Inner projections for two electrons on a 3-sphere

Two electrons on the surface of a 3-sphere in ℝ⁴ have H = −½(∇₁² + ∇₂²) + V, with V = 8/r along the chord r, for unit radius. For a radius of 8 bohr the energy is E/64 hartree. E is the second level of symmetry ¹Fᵉ, whose states are functions of r times (ζ₁z₂ − ζ₂z₁)(ζ₁² − ζ₂²), with ζ = x + iy.

Bounds are rounded outwards (lower ones down, upper ones up). Gaps come from the printed numbers.

Write the state as f(r) times the free state with orbital momenta 1 and 3. On f, H = 9 + K + V, and means ⟨…⟩ have the weight r⁶(4 − r²)^(5/2) on [0, 2]. Here Krᵏ = ¼k(k + 12) rᵏ − k(k + 5) rᵏ⁻², so Kr = −6/r + (13/4)r and Kr² = −14 + 7r². Its levels are 0, 7, 16, 27, … ⟨Krᵏ⟩ = 0 and ⟨r⟩ = μ = (65536/15015)/π ≈ 1.389328 give ⟨r⁻¹⟩ = (13/24)μ, ⟨r²⟩ = 2, ⟨r³⟩ = (32/15)μ, ⟨r⁴⟩ = 9/2 and ⟨r⁵⟩ = (256/51)μ.

Schwarz's inequality gives V ≥ |g⟩⟨g|/⟨g²/V⟩ for any g. Choosing g = (K − ε)f makes this weaker repulsion solvable: it lifts as many of K's levels above ε as the quadratic form G = ⟨fg⟩ + ⟨g²/V⟩ has negative directions. Try f = 1 − (1/2)r², with Kf = 7 − (7/2)r² and 1/V = r/8:
⟨f²⟩ = ⟨1 − r² + (1/4)r⁴⟩ = 1 − 2 + 9/8 = 1/8
⟨rf²⟩ = ⟨r − r³ + (1/4)r⁵⟩ = μ − (32/15)μ + (64/51)μ = (31/255)μ.
So G ≈ 0.021112(ε − 7)² − 0.12500(ε − 7), negative from 7.000 to 12.921. Hence E − 9 ≥ 12.920.

At ε = 13.437, one of two levels must be lifted:
f = 1 + 10.27r − 7.433r²
g = −61.62/r + 90.625 − 104.62049r + 47.846221r²
⟨fg⟩ ≈ −44.0878
⟨g²/V⟩ ≈ 44.0824.
G ≈ −0.0054 < 0, so E − 9 ≥ 13.437. Bazley's projection on 2, 3, 4, 8 and 16 of K's eigenfunctions gives 13.328, 13.450, 13.4654, 13.47112 and 13.4713729.

Building f from the first n of 1, r, r², …, with Rayleigh–Ritz in the same, encloses E − 9. Gaps are relative to V's shift of this level, about 6.47.
n | lower | upper | gap | time
3 | 13.437 | 13.499 | 0.96% | 10 ms
4 | 13.47126 | 13.47142 | 0.0025% | 10 ms
6 | 13.47138068761 | 13.47138068855 | 1.5×10⁻⁸% | 20 ms
So 22.47138068761 ≤ E ≤ 22.47138068855.